Young-diagram inequalities for the SU(3) three-leg ladder

For each n ∈ ℤ, the sites aₙ, bₙ and cₙ have three states (colours), P swaps two sites, and

H = Σₙ [P(aₙ, aₙ₊₁) + P(bₙ, bₙ₊₁) + P(cₙ, cₙ₊₁) − P(aₙ, bₙ) − P(bₙ, cₙ)].

Bound the ground-state energy per cell, e, in exact rationals.

Bounds and percentage ranges are rounded outwards (lower ends down, upper ends up), but values after ≈ are rounded to the nearest. The gap and percentages come from the printed bounds.

Averaged over n, let x = ⟨P(aₙ, aₙ₊₁) + P(cₙ, cₙ₊₁)⟩/2, y = ⟨P(bₙ, bₙ₊₁)⟩ and z = ⟨P(aₙ, bₙ) + P(bₙ, cₙ)⟩/2, so that e = 2x + y − 2z. A block here is two groups of sites, with one coupling inside each and one between them. The sum P(A) of all swaps in a group equals Σ(column − row) over the boxes of its Young diagram, which has at most three rows and is written by row lengths. The swaps across are P(A; B) = P(A ∪ B) − P(A) − P(B), and α⊗β → γ gives the diagrams of A, B and A ∪ B. A block's lowest level, averaged over its images under the lattice's symmetries, is a linear inequality on the means, and a linear program combines these.

Single bonds give x ≥ −1, y ≥ −1 and z ≤ 1, so e ≥ −2 − 1 − 2 = −5. Such blocks of three, four, five or six gain nothing in x, y and z alone.

All two-group blocks of up to six among seven consecutive sites (ordered a₁, b₁, c₁, a₂, …), with 10 unknowns, stay at −5.

From above, take products of antisymmetrized blocks. A swap is −1 inside one, and between blocks its mean is the chance of equal colours. Periods of 1, 2, 3 and 4 cells were searched.
- Single sites, repeated every two cells: give colour 1 to a₁, b₁, c₁ and colour 2 to a₂, b₂, c₂. Then x = 0, y = 0 and z = 1, so e ≤ −2.
- Pairs, repeated every three cells: antisymmetrize a₂a₃ in colours {1, 2}, b₂b₃ in colours {1, 2} and c₂c₃ in colours {1, 2}; give colour 3 to a₁, b₁, c₁. Then x = (4×0 − 2×1)/6 = −1/3, y = (2×0 − 1)/3 = −1/3 and z = (2×1 + 4×1/2)/6 = 2/3, so e ≤ −7/3 ≈ −2.3333.
- Up to three sites: nothing lower was found.

Numerically, weighted clusters of 9 sites certify e ≥ −4.068 (2 s for the best cluster tried), and a matrix-product state of bond dimension 32 certifies e ≤ −3.308 (4 s). The gap between the rational bounds −5 and −7/3 is 2.67, about 73% of the best upper bound's depth below the infinite-temperature energy of 1/3. By the numerical bounds, the rational lower bound's own error is 34 to 64% of that gap.

The matrix-product state has x = −0.574, y = −0.499 and z = 0.831 (uncertified). Its excess over −5, which includes its own error, is the sum of each inequality's slack times its multiplier:

inequality | slack | multiplier | product
x ≥ −1 | 0.426 | 2 | 0.852
y ≥ −1 | 0.501 | 1 | 0.501
z ≤ 1 | 0.169 | 2 | 0.338

These products, from the rounded means, add up to 1.691.